Effective mass along ∇y from the ground state's density, in a monoclinic lattice with space group P2₁/m

In the infinite continuum, H = −∇² + (∇²√ρ)/√ρ has ground state √ρ, where

ρ = 1 − 0.2 C₁ + 0.35 C₂ − 0.15 C₃
C₁ = cos x
C₂ = cos(x − z)
C₃ = sin x sin y

The coordinates are the phases of the reciprocal basis vectors, in which ∇² = ∂x² + 0.5∂x∂z + 1.25∂y² + 1.5∂z². For small k along ∇y the lowest band is φ|k|². Bound φ = m/m*, which is also a mean-field condensate's superfluid fraction at this density.

Bounds are rounded outwards (lower ones down, upper ones up). Percentages come from the printed numbers.

For periodic u, the state √ρ exp(iκ(y + u)) has energy κ²J, where J = ⟨ρ|∇(y + u)|²⟩ is a mean over the cell. The best u is exact to order κ², so φ = min J/1.25. Subdividing the cell proves 0.39 ≤ ρ ≤ 1.61, so φ ≥ 0.39. By Cauchy–Schwarz, any conserved current also gives a lower bound. A uniform one gives φ ≥ 1/⟨1/ρ⟩ ≥ 0.90, and straight streamlines (Leggett) the mean of each line's harmonic mean, φ ≥ 0.99. At fixed y, ρ averages to 1, so no u(y) improves on φ ≤ 1.

Any u has a residual r = ∇·ρ∇(y + u), and correcting it would lower J by exactly ⟨r (−∇·ρ∇)⁻¹ r⟩. Replacing ρ there by its extremes puts the minimum between J − R/0.39 and J − R/1.61, where R = ⟨r (−∇²)⁻¹ r⟩. These six waves are needed, with −∇²f = tf:

wave | t | mean square
f₁ = sin x cos y | 2.25 | 1/4
f₂ = cos y sin z | 2.75 | 1/4
f₃ = sin 2y | 5 | 1/2
f₄ = sin 2x cos y | 5.25 | 1/4
f₅ = sin(2x − z) cos y | 5.75 | 1/4
f₆ = cos 2x sin 2y | 9 | 1/4

∇y·∇C₁ = 0, ∇y·∇C₂ = 0 and ∇y·∇C₃ = 1.25 f₁. So u = 0 has r = −0.1875 f₁ and R = 0.1875²×(1/4)/2.25 ≈ 0.003906, giving 0.9919 ≤ φ ≤ 0.9981. Next vary u in f₁.

−∇·(C₁∇f₁) = (13/8) f₄
−∇·(C₂∇f₁) = (3/4) f₂ + (3/2) f₅
−∇·(C₃∇f₁) = (5/8) f₃ − (9/8) f₆

With coefficient c₁, J = 1.25 + 0.09375 c₁ + 0.5625 c₁². Near its minimum, u = −0.083 f₁ has J ≈ 1.246094 and
r = −0.00075 f₁ + 0.0217875 f₂ − 0.00778125 f₃ − 0.026975 f₄ + 0.043575 f₅ + 0.01400625 f₆.
Then R ≈ 0.000172 (its largest parts being 48% from f₅, 25% from f₂ and 20% from f₄), so 0.99652 ≤ φ ≤ 0.99679. The best u has the symmetry of ∇y·∇ρ, and all such waves up to a cutoff give:

symmetrized waves in u | J/1.25 ≤ | φ ≥ | φ ≤ | width/(1 − φ) | time
1 with t ≤ 2.25 | 0.99688 | 0.99651 | 0.99679 | 8.5% | 1 ms
3 with t ≤ 3.25 | 0.99684 | 0.99656 | 0.99678 | 6.7% | 0.7 ms
7 with t ≤ 5.75 | 0.996733 | 0.996700 | 0.996726 | 0.79% | 0.7 ms
17 with t ≤ 9.25 | 0.996726 | 0.996709 | 0.996722 | 0.40% | 0.8 ms
39 with t ≤ 15.75 | 0.99671881 | 0.99671757 | 0.99671851 | 0.029% | 1 ms
86 with t ≤ 25.75 | 0.99671829 | 0.99671818 | 0.99671827 | 0.0027% | 2 ms

So 1.00329253 ≤ m*/m ≤ 1.00329263. Second order in ρ − 1 gives 1 − 0.003906/1.25, which is provably too high, by about 4.8% of 1 − φ. Along ∇x, φ lies in [0.95787, 0.95788], so that direction is heavier. Along ∇z, φ lies in [0.96555, 0.96556], so that direction is heavier.

Changing the modulation gives:

ρ | second order | certified φ
1 − 0.1 C₁ + 0.175 C₂ − 0.075 C₃ | 0.99922 | [0.99920, 0.99921]
1 + 0.35 C₂ − 0.15 C₃ | 0.99688 | [0.99675, 0.99676]
1 − 0.2 C₁ − 0.15 C₃ | 0.99688 | [0.99683, 0.99684]
1 − 0.2 C₁ + 0.35 C₂ | 1 | 1